The scattering parameter of the finite-range potential −r⁴ ln r in the d wave, bounded by its Born series

In the continuum in three dimensions, H = −∇² + g v(r) (ħ = 1, mass ½), with v(r) = −r⁴ ln r for r < 1 and v = 0 beyond. At zero energy and ℓ = 2 the radial function R approaches r² − a/r³. How tightly do N Born terms confine a at g = −229 and g = 400, and what changes with ℓ = 3?

Bounds are rounded outwards (lower ones down, upper ones up), as is the limit on the eigenvalues x, but coefficients in formulas go to the nearest. Percentages, except shares of μ, come from the printed numbers.

Expand R/r² = Σ(−g)ⁿfₙ from the free solution f₀ = 1. Later orders are bounded and solve −fₙ₊₁″ − 6fₙ₊₁′/r = v fₙ with fₙ₊₁′(1) = −5fₙ₊₁(1). Then a = m₀g − m₁g² + m₂g³ − …, with mₙ = fₙ₊₁(1).

v f₀ = −r⁴ ln(r)
f₁ = 1/180 − 17r⁶/4356 + r⁶ ln(r)/66
m₀ = 1/605 ≈ 0.001652893
v f₁ = −r⁴ ln(r)/180 + 17r¹⁰ ln(r)/4356 − r¹⁰ ln²(r)/66
f₂ = 43/1960200 − 17r⁶/784080 + r⁶ ln(r)/11880 + 3847r¹²/770437008 − 38r¹² ln(r)/944163 + r¹² ln²(r)/13464
m₁ = 78/14861825 ≈ 5.248346×10⁻⁶
m₂ ≈ 1.793048×10⁻⁸, m₃ ≈ 6.212555×10⁻¹¹, m₄ ≈ 2.159222×10⁻¹³, m₅ ≈ 7.509961×10⁻¹⁶, m₆ ≈ 2.612477×10⁻¹⁸

These are moments of a positive measure μ on the eigenvalues x of the Birman–Schwinger kernel K = √v (−∇²)⁻¹ √v, and a = ∫ g dμ/(1 + gx). Here Tr K = 1/180 ≈ 0.0055556 and Tr K² = 17/1306800 ≈ 0.000013009, which exceeds each x², so 0 < x < 1/277. For g > −277, Jensen's inequality for dμ shows that (g/605)/(1 + 78g/24565) is below a for repulsion and above it for attraction. For x dμ it gives a ≤ g/605 − (78g²/14861825)/(1 + 0.00341641g). For (1 − 277x)dμ, whose mean is (m₁ − 277m₂)/(m₀ − 277m₁) ≈ 0.00141437, it gives a ≥ 0.000327351g/(1 + 0.00141437g) + 0.00132554g/(1 + g/277). With m₀m₂ − m₁² ≈ 2.0920×10⁻¹², m₀m₃ − m₁m₂ ≈ 8.5815×10⁻¹⁵ and m₁m₃ − m₂² ≈ 4.5542×10⁻¹⁸, the two-point Gauss rule sharpens the first formula to (g/605 + 1.53182×10⁻⁶ g²)/(1 + 0.00410200g + 2.17694×10⁻⁶ g²). Decimals are shown rounded, while these formulas, the Born sums and the bounds use unrounded ones. The tables use such rules for N moments, fixing nodes at the ends of the range as needed (Radau, Lobatto), and gaps are relative to a as found by direct integration.

At g = −229 the sector has no bound state, since 229 < 277:
N | Born sum | lower | upper | gap
1 | −0.3785 | −2.19 | −0.37 | 107%
2 | −0.6537 | −1.97 | −1.38 | 35%
3 | −0.8691 | −1.87 | −1.643 | 13%
4 | −1.040 | −1.797 | −1.7058 | 5.3%
5 | −1.176 | −1.719 | −1.70832 | 0.63%
6 | −1.284 | −1.70927 | −1.7084999 | 0.045%
7 | −1.370 | −1.708521 | −1.70850364 | 0.0010%
Direct integration (uncertified) gives −1.70850377, so the four-term sum misses by 39% and the Gauss rule by 0.16%.

At g = 400 the series diverges, its radius being below m₀/m₁ ≈ 314.9:
N | Born sum | lower | upper | gap
1 | 0.6612 | 0.270 | 0.662 | 129%
2 | −0.1786 | 0.291 | 0.318 | 8.9%
3 | 0.9690 | 0.3005 | 0.3064 | 1.9%
4 | −0.6214 | 0.30318 | 0.3045 | 0.44%
5 | 1.590 | 0.303239 | 0.303312 | 0.024%
6 | −1.486 | 0.30329921 | 0.3033060 | 0.0022%
Direct integration (uncertified) gives 0.30329956, so the upper bound has 91% of the slack at N = 4.

With ℓ = 3, R approaches r³ − a/r⁴, R/r³ = Σ(−g)ⁿfₙ, f₀ = 1 and −fₙ₊₁″ − 8fₙ₊₁′/r = v fₙ with fₙ₊₁′(1) = −7fₙ₊₁(1):
v f₀ = −r⁴ ln(r)
f₁ = 1/252 − 19r⁶/6084 + r⁶ ln(r)/78
m₀ = 1/1183 ≈ 0.0008453085
v f₁ = −r⁴ ln(r)/252 + 19r¹⁰ ln(r)/6084 − r¹⁰ ln²(r)/78
f₂ = 113/10732176 − 19r⁶/1533168 + r⁶ ln(r)/19656 + 1295r¹²/375571404 − 191r¹² ln(r)/6588972 + r¹² ln²(r)/17784
m₁ = 90/56799379 ≈ 1.584524×10⁻⁶
m₂ ≈ 3.318595×10⁻⁹, m₃ ≈ 7.134452×10⁻¹²
Now Tr K = 1/252 ≈ 0.0039683 and Tr K² = 19/3577392 ≈ 5.3111×10⁻⁶, so 0 < x < 1/433. For g > −433, 0.000265948g/(1 + 0.000926909g) + 0.000579360g/(1 + g/433) ≤ a ≤ g/1183 − (90g²/56799379)/(1 + 0.00209438g). At g = −229 that is −0.3590 ≤ a ≤ −0.3532, around the integrated −0.355486, a gap of 1.6% instead of 13%. The Gauss rule (g/1183 + 6.32416×10⁻⁷ g²)/(1 + 0.00262264g + 9.90223×10⁻⁷ g²) gives a ≤ −0.355408. Numerically, the largest x is 1/460.5 instead of 1/287.4, and its share of μ 82% instead of 89%.